Choosing N-representability conditions beyond P, Q and G: one N–Cl σ bond and one lone pair of chloramine with its N–Cl bond stretched to 3.10 Å

Chloramine (ClH₂N, SMILES NCl), with its N–Cl bond stretched from 1.75 to 3.10 Å. Its heavy atoms lie in the xy plane. We keep 4 electrons in 6 localized RHF/def2-SVP orbitals, and freeze the other 22. Filled in the mean field: 1 = pz(Cl), 2 = σ(N–Cl). Empty: 3 = σ*(N–Cl), 4 = outer hybrid(Cl), 5 = outer dz²(Cl), 6 = outer hybrid′(Cl). Outer orbitals lie beyond the valence shells.

H = Σ h_pq E_pq + ½ Σ (pq|rs)(E_pq E_rs − δ_qr E_ps), where E_pq = a_p†a_q + b_p†b_q, and a and b annihilate up and down electrons. Our bounds are for this finite model, defined by these rounded integrals, with h_pq = h_qp, (pq|rs) = (qp|rs) = (rs|pq) and all others zero. Repulsion integrals under 8 were replaced by their mean field. All energies are in millihartree.
h11 = −1647, h22 = −1463, h33 = −1165, h44 = −599, h55 = −670, h66 = −499, h14 = 91, h16 = 219, h23 = 294, h25 = 14, h35 = 22, h46 = 112
(11|11) = 530, (11|22) = 369, (11|33) = 268, (11|44) = 528, (11|55) = 551, (11|66) = 509, (22|22) = 387, (22|33) = 366, (22|44) = 397, (22|55) = 405, (22|66) = 376, (33|33) = 492, (33|44) = 285, (33|55) = 291, (33|66) = 273, (44|44) = 581, (44|55) = 556, (44|66) = 499, (55|55) = 611, (55|66) = 527, (66|66) = 526
(12|12) = 19, (13|13) = 10, (14|14) = 91, (15|15) = 109, (16|16) = 91, (23|23) = 169, (24|24) = 44, (25|25) = 43, (26|26) = 22, (34|34) = 21, (35|35) = 23, (36|36) = 13, (45|45) = 23, (46|46) = 25, (56|56) = 32
(11|14) = −58, (11|16) = −93, (11|23) = −135, (11|35) = −11, (11|46) = −22, (22|14) = −17, (22|16) = −63, (22|23) = −37, (22|25) = −14, (22|35) = 10, (22|46) = −30, (33|16) = −38, (33|23) = 112, (33|35) = 22, (33|46) = −16, (44|14) = −89, (44|16) = −84, (44|23) = −151, (44|25) = 12, (44|35) = −18, (44|46) = −30, (55|14) = −69, (55|16) = −106, (55|23) = −154, (55|35) = −15, (55|46) = −30, (66|14) = −33, (66|16) = −112, (66|23) = −138, (66|46) = −33
(12|13) = −14, (14|23) = 26, (14|25) = −27, (14|35) = 20, (14|46) = −9, (15|24) = 40, (15|26) = −25, (15|34) = −28, (15|36) = 21, (15|45) = −22, (15|56) = −40, (16|23) = 34, (16|25) = 14, (16|35) = −8, (16|46) = 14, (23|35) = 17, (23|46) = 19, (24|26) = −22, (24|34) = −30, (24|36) = 18, (24|45) = −8, (24|56) = −15, (25|35) = −29, (26|34) = 16, (26|36) = −17, (26|56) = 12, (34|36) = −13, (34|56) = 10, (36|56) = −10

How cheaply can we bound the energy E of the lowest singlet to within 0.2? The variational 2-RDM (two-electron reduced density matrix) lower bound, or bootstrap, is a semidefinite program. Its unknowns are the one- and two-body moments (expectation values), and it minimizes ⟨H⟩ under conditions that the true state meets. The moments that it finds, the minimizer, need not be those of any state. They can be taken real, and averaged over spin rotations and the changes of orbitals' signs that leave H unchanged. We start with the sum rules ⟨N⟩ = 4, ⟨E_pq N⟩ = 4⟨E_pq⟩ and ⟨S²⟩ = 0, and with ⟨O†O⟩ ≥ 0 for every O that removes two electrons (the P condition), adds two (Q) or moves one (G). At each step we try further conditions, going on to larger ones, up to a limit, if none gains much. We shortlist them by their results, and from that list keep the cheapest that meets the target, or else the cheapest that gains at least three quarters as much as the best.

For orbital 1, say, α1 = a1†a1, β1 = b1†b1, α1′ = 1 − α1, n1 = E11, m1 = 2 − n1, S1 is its spin, and s1 and d1 project on single and double occupation. A configuration lists the number of electrons in each orbital. The upper bound comes from a trial state, here the lowest singlet eigenvector, at −3984.425. Its main configurations, with their weights rounded down, are 220000 68.1%, 202000 22.8%, 211000 7.9%, 020020 0.16%, 020200 0.10%, 110110 0.10%. Numbers are computed in floating point unless they are called proved. Proved bounds are rounded outwards. Unproved energies and gains can be off by 1 in their last digit, as we round them so that they add up. Working uses the printed numbers, an expectation value given without working uses the unrounded moments, and a 0 may be a small number rounded.

Step 1. P, Q and G give −3985.754, which leaves a gap of 1.329. We show a few of the moments, rounded, in units of 10⁻⁵. We mostly pick ones that differ a lot from the trial state's, or that a test below depends on.
moment | meaning | trial state | minimizer
d4 | outer hybrid(Cl) doubly occupied | 158 | 232
m2 | holes in σ(N–Cl) | 54536 | 53775
m2n3 | holes in σ(N–Cl) times electrons in σ*(N–Cl) | 100419 | 99025
m2n4 | holes in σ(N–Cl) times electrons in outer hybrid(Cl) | 484 | 754
S1·S3 | spin correlation of pz(Cl) and σ*(N–Cl) | 24 | −433
E32 | an electron from σ(N–Cl) to σ*(N–Cl) | 14117 | 13757
E32m2 | an electron from σ(N–Cl) to σ*(N–Cl), times holes in σ(N–Cl) | −19163 | −18663
Against the trial state, the minimizer changes the terms of H that move no electrons by +1.74. Among the others, it saves most on moving an electron from σ(N–Cl) to σ*(N–Cl) (−1.20), then a pair from σ(N–Cl) to outer hybrid(Cl) (−1.01), then a pair from σ(N–Cl) to outer dz²(Cl) (−0.82).

Erdahl's T1 condition is ⟨O†O + OO†⟩ ≥ 0 for any sum O of products of three annihilators. The three-body terms cancel. The negative eigenvalues of the whole T1 matrix, over spin orbitals, add up to −1995 in those units, with most weight on products of the orbitals 124 (15%), 125 (15%), 126 (9%) and 135 (8%).

To find the numbered tests, we scan thousands of simple inequalities at the minimizer, and pick a few that it breaks, favouring short ones with a large estimated gain.

(1) X = α3 + β4 + α5 + β6 − α2′ takes integer values, so X(X − 1) ≥ 0.
⟨½X(X − 1)⟩ = ⟨α2′ − α2′α3 − α2′β4 − α2′α5 − α2′β6 + α3β4 + α3α5 + α3β6 + β4α5 + β4β6 + α5β6⟩ = 26887 − 26763 − 173 − 183 − 137 + 76 + 80 + 90 + 51 + 1 + 20 = −51, which is impossible. The trial state gives 60. Mixing in 51/111 ≈ 46% of the trial state would repair it, so alone it can close at most that much of the gap.

(2) W = S1·S4 − S3·S4 vanishes unless outer hybrid(Cl) has an unpaired electron. If only orbital 1 has one too, W ≥ −¾, and if only 3 has, W ≥ −¼. If both have, W is 0 in the quartet and ±½√3 in the doublets. So, rounding down, W ≥ −⅞ s4.
⟨⅞ s4 + S1·S4 − S3·S4⟩ = ⅞(120) + (−114) − 66 = −75, which is impossible. The trial state gives 137.

T2 is like T1, but for products of a creator followed by two annihilators.
(3) This tests the amplitude for moving an electron from σ(N–Cl) to σ*(N–Cl) with the T2 operators u = b2†a2a3, v = b3†a2a3 and w = b1†a1a3, writing (u,v) for ⟨u†v + vu†⟩.
(u,u) = ⟨α2β2′α3 + α2′β2α3′⟩ = ⟨α2′ − α2′β2′ − α2′α3 + β2′α3⟩ = 26887 − 22824 − 26763 + 22749 = 49
(v,v) = ⟨α2α3β3′ + α2′α3′β3⟩ = ⟨α3 − α2′α3 + α2′β3 − α3β3⟩ = 27114 − 26763 + 22749 − 22897 = 203
(w,w) = ⟨α1β1′α3 + α1′β1α3′⟩ = ⟨α1′ − α1′β1′ − α1′α3 + β1′α3⟩ = 1164 − 612 − 659 + 371 = 264
(u,v) = ⟨b3†b2α2′ − b3†b2α3⟩ = −9331 − (−9657) = 326
(u,w) = ⟨−a1†b2†b1a2⟩ = 23
(v,w) = ⟨−a1†b3†b1a2⟩ = −359
For O = 2u − 2v − w, (O,O) = 4(49) + 4(203) + 264 − 8(326) − 4(23) + 4(−359) = −2864, which is impossible. The trial state gives 214.

Braces limit O to some orbitals. Three sets in braces give the orbitals for each of O's three factors. We can ask that a few orbitals have a positive reduced density matrix, with only the electron numbers and spins that the other orbitals can complete. Its higher moments are new unknowns, shared with any other condition on those orbitals. The Brillouin conditions are ⟨[H, E_pq]⟩ = 0, which holds in any eigenstate.
A condition's cost is its number of Lagrange multipliers: one for an equation or inequality, and r(r + 1)/2 for each spin block with r rows, which makes 2034 for P, Q and G. Its least eigenvalue is that of its matrix at the current minimizer, in the moments' units, with a row for each distinct product of operators. Its gain is the rise in the bound when we add it and solve again. A density matrix has a row for each allowed state. Higher moments are chosen to make the least eigenvalue as large as possible, even where kept conditions share them.
To search for good orbitals for a type of condition, we estimate the gains of many choices, solve with up to three of the most promising, and list the best. Other candidates may just take the orbitals of a numbered test. In all we solve with 12 conditions, and list 8.
condition | cost | least eigenvalue | gain
(1) alone | 1 | – | 0.019
(3) with any coefficients | 6 | −325 | 0.264
Brillouin conditions | 15 | – | 0.000
density matrix of {1,3,4} | 91 | −7.1 | 0.018
density matrix of {1,2,3} | 91 | −38 | 0.329
(2) for every choice of orbitals | 120 | – | 0.015
T1 on {2,3}{4,6}{1,4,6} | 157 | −217 | 0.075
T1 on {1,2,3,4} | 220 | −146 | 0.075
Nothing comes from the Brillouin conditions, since P, Q and G are the same in any orbitals, so that no rotation of the minimizer can lower its energy. We keep (3) with any coefficients, and the gap falls to 1.065.

Step 2. The unit is now 10⁻⁴.
moment | meaning | trial state | minimizer
d4 | outer hybrid(Cl) doubly occupied | 16 | 22
m1 | holes in pz(Cl) | 148 | 221
S1·S3 | spin correlation of pz(Cl) and σ*(N–Cl) | 2 | −33
E42² | a pair from σ(N–Cl) to outer hybrid(Cl) | −88 | −290
E12E54 | electrons from σ(N–Cl) to pz(Cl) and from outer hybrid(Cl) to outer dz²(Cl) | −1 | −11

The negative eigenvalues of T1 add up to −90, led by 224 (14%), 114 (9%), 223 (7%) and 233 (7%). Those of T2 add up to −747, led by 3†24 (4%), 3†13 (3%), 5†24 (3%) and 4†24 (3%).

(4) This tests the amplitude for moving two electrons from σ(N–Cl) and outer hybrid(Cl) to pz(Cl) and outer dz²(Cl) with the T2 operators u = b4†a1a4, v = b5†a2a4 and w = b6†a1a6.
(u,u) = ⟨α1α4β4′ + α1′α4′β4⟩ = ⟨α4 − α1′α4 + α1′β4 − α4β4⟩ = 29 − 27 + 20 − 22 = 0
(v,v) = ⟨α2α4β5′ + α2′α4′β5⟩ = ⟨α4 − α2′α4 + α2′β5 − α4β5⟩ = 29 − 18 + 11 − 4 = 18
(w,w) = ⟨α1α6β6′ + α1′α6′β6⟩ = ⟨α6 − α1′α6 + α1′β6 − α6β6⟩ = 24 − 23 + 16 − 16 = 1
(u,v) = ⟨−a1†b5†b4a2⟩ = 8
(u,w) = ⟨−a4†b6†b4a6⟩ = −1
(v,w) = 0
For O = 2u − v + w, (O,O) = 4(0) + 18 + 1 − 4(8) + 4(−1) − 2(0) = −17, which is impossible. The trial state gives 22.6.

T2′ extends T2 by letting each of its two squares add its own single annihilators, on any of the same orbitals, to O.
We solve with 25 conditions, and list 12. From a long list like this one we also drop some at random, but never the best of all.
condition | cost | least eigenvalue | gain
(4) with any coefficients | 6 | −3.6 | 0.034
Brillouin conditions | 15 | – | 0.000
T1 on {2,3}{2,3}{1,4,6} | 84 | −7.0 | 0.020
density matrix of {2,3,5} | 91 | −0.88 | 0.090
density matrix of {1,2,3} | 91 | −0.72 | 0.065
T1 on {2,3,4,6} | 220 | −6.8 | 0.017
density matrices of {1,2,3}, {2,3,4} and {2,3,5} | 273 | −0.88 | 0.122
T2′ on {2,3}†{2,3}{2,3,4,6} | 583 | −8.1 | 0.043
T2′ on {2,3,5} | 606 | −6.0 | 0.041
density matrices of {1,2,4,5} and {1,4,5,6} | 1014 | −0.52 | 0.537
T1 on {1,4,5}{1,3,4,6}{2,3,4,5,6} | 1901 | −6.0 | 0.127
T2′ on {1,2,3}†{2,3}{2,3,4,5,6} | 2061 | −8.2 | 0.091
We keep the density matrices of {1,2,4,5} and {1,4,5,6}, and the gap falls to 0.528.

Step 3.
moment | meaning | trial state | minimizer
m2 | holes in σ(N–Cl) | 5454 | 5411
n3 | electrons in σ*(N–Cl) | 5427 | 5404
m2n3 | holes in σ(N–Cl) times electrons in σ*(N–Cl) | 10042 | 9966
S1·S3 | spin correlation of pz(Cl) and σ*(N–Cl) | 2 | −9
E61E32 | electrons from pz(Cl) to outer hybrid′(Cl) and from σ(N–Cl) to σ*(N–Cl) | −286 | −365

The negative eigenvalues of T1 add up to −38, led by 116 (15%), 223 (14%), 123 (11%) and 115 (11%). Those of T2 add up to −484, led by 3†23 (5%), 2†23 (4%), 6†26 (3%) and 1†23 (3%).

(5) This tests the amplitude for moving an electron from σ(N–Cl) to σ*(N–Cl) with the T2 operators u = b2†a2a3, v = b3†a2a3, w = b5†a2a3 and x = b5†a2a5.
(u,u) = ⟨α2β2′α3 + α2′β2α3′⟩ = ⟨α2′ − α2′β2′ − α2′α3 + β2′α3⟩ = 9
(v,v) = ⟨α2α3β3′ + α2′α3′β3⟩ = ⟨α3 − α2′α3 + α2′β3 − α3β3⟩ = 10
(w,w) = ⟨α2α3β5′ + α2′α3′β5⟩ = ⟨α3 − α2′α3 + α2′β5 − α3β5⟩ = 13
(x,x) = ⟨α2α5β5′ + α2′α5′β5⟩ = ⟨α5 − α2′α5 + α2′β5 − α5β5⟩ = 9
(u,v) = ⟨b3†b2α2′ − b3†b2α3⟩ = 9
(u,w) = ⟨b5†b2α2′ − b5†b2α3⟩ = −2
(u,x) = ⟨−a3†b5†b2a5⟩ = −5
(v,w) = ⟨b5†b3α2′ − b5†b3α3⟩ = 4
(v,x) = ⟨−a3†b5†b3a5⟩ = −2
(w,x) = ⟨a5†a3 − a5†a3α2′ − a5†a3β5⟩ = −3
For O = 3u − 3v + w + x, (O,O) = 9(9) + 9(10) + 13 + 9 − 18(9) + 6(−2) + 6(−5) − 6(4) − 6(−2) + 2(−3) = −29, which is impossible. The trial state gives 10.5.

Doublet or quartet limits O to that spin. The stability condition is ⟨[O†, [H, O]]⟩ ≥ 0 for every combination O of the E_pq, which keeps N and S and so can't lower the energy.
We solve with 12 conditions, and list 8.
condition | cost | least eigenvalue | gain
Brillouin conditions | 15 | – | 0.002
density matrix of {2,3,5} | 91 | −0.62 | 0.063
T2 on {2,3,5}†{2}{3,5} | 99 | −1.8 | 0.012
quartet T2 on {1,2,3,5} | 300 | −3.3 | 0.028
density matrix of {1,2,3,5} | 507 | −0.46 | 0.149
stability condition | 666 | – | 0.000
T1 on {1,4,5}{1,3,4,6}{2,3,4,5,6} | 1901 | −2.2 | 0.028
all of T1 | 2695 | −6.2 | 0.106
We keep the density matrix of {1,2,3,5}, and the gap falls to 0.379.

Step 4.
moment | meaning | trial state | minimizer
m2 | holes in σ(N–Cl) | 5454 | 5416
n3 | electrons in σ*(N–Cl) | 5427 | 5392
m2n3 | holes in σ(N–Cl) times electrons in σ*(N–Cl) | 10042 | 9977
E42E62 | electrons from σ(N–Cl) to outer hybrid(Cl) and from σ(N–Cl) to outer hybrid′(Cl) | 33 | 86
E61E32 | electrons from pz(Cl) to outer hybrid′(Cl) and from σ(N–Cl) to σ*(N–Cl) | −286 | −363
Against the trial state, the minimizer changes the terms of H that move no electrons by +0.04. Among the others, it saves most on moving two electrons from pz(Cl) and σ(N–Cl) to σ*(N–Cl) and outer hybrid′(Cl) (−0.52), then two electrons from σ(N–Cl) to outer hybrid(Cl) and outer hybrid′(Cl) (−0.23), then two electrons from pz(Cl) and σ(N–Cl) to σ*(N–Cl) and outer hybrid(Cl) (−0.22).

The negative eigenvalues of T1 add up to −14, led by 123 (30%), 115 (13%), 116 (11%) and 114 (8%). Those of T2 add up to −278, led by 3†23 (6%), 2†23 (5%), 6†26 (4%) and 4†26 (4%).

We solve with 6 conditions, and list 5.
condition | cost | least eigenvalue | gain
density matrices of {1,2,6}, {2,3,4} and {2,3,6} | 273 | −0.08 | 0.019
density matrices of {1,2,6}, {1,3,4}, {2,3,4} and {2,3,6} | 364 | −0.08 | 0.019
density matrix of {1,2,3,6} | 507 | −0.23 | 0.081
all of T1 | 2695 | −2.9 | 0.047
quartet T2 | 4095 | −5.5 | 0.166
We keep quartet T2, and the gap falls to 0.213.

Step 5. The unit is now 10⁻⁵.
moment | meaning | trial state | minimizer
m1 | holes in pz(Cl) | 1478 | 1586
m2n3 | holes in σ(N–Cl) times electrons in σ*(N–Cl) | 100419 | 100062
S1·S3 | spin correlation of pz(Cl) and σ*(N–Cl) | 24 | −18
E41E32 | electrons from pz(Cl) to outer hybrid(Cl) and from σ(N–Cl) to σ*(N–Cl) | −2371 | −2639
E61E32 | electrons from pz(Cl) to outer hybrid′(Cl) and from σ(N–Cl) to σ*(N–Cl) | −2858 | −3217

The negative eigenvalues of T1 add up to −45, led by 115 (18%), 116 (16%), 114 (14%) and 236 (12%).

condition | cost | least eigenvalue | gain
Brillouin conditions | 15 | – | 0.001
density matrices of {1,2,6}, {1,3,4}, {1,3,6} and {2,3,4} | 364 | 0.04 | 0.005
density matrix of {1,2,3,4} | 507 | −0.34 | 0.021
density matrix of {1,2,3,6} | 507 | −0.41 | 0.016
T1 on {1,2,3,5}{1,2,3,5}{2,3,4,5,6} | 1514 | −5.6 | 0.002
We keep the density matrix of {1,2,3,4}, and the gap falls to 0.192.

These five additions cost 6129, and meet the target. Leaving out each addition in turn would lose 0.000, 0.107, 0.052, 0.141 and 0.021. So (3) with any coefficients, the costliest that the target can spare, could now be dropped, which would save 6 and leave a gap of 0.192. For comparison, P, Q and G would leave 0.974 with all of T1 at a cost of 2695, or 0.051 with all of T2′ at a cost of 30201.

For the conditions that we kept, the Lagrange multipliers write H as a constant plus terms with nonnegative expectation values (a sum-of-squares certificate, too long to print). Rounding them and the trial state, checking in exact arithmetic and rounding the result outwards proves −3984.617 ≤ E ≤ −3984.425.
Evaluating the certificate in the trial state shows where the remaining gap is, rounded so as to add up: 0.009 in P, 0.096 in G, 0.011 in the density matrices of {1,2,4,5} and {1,4,5,6}, 0.009 in the density matrix of {1,2,3,5}, 0.050 in quartet T2 and 0.017 in the density matrix of {1,2,3,4}. The other conditions have under 0.001 each.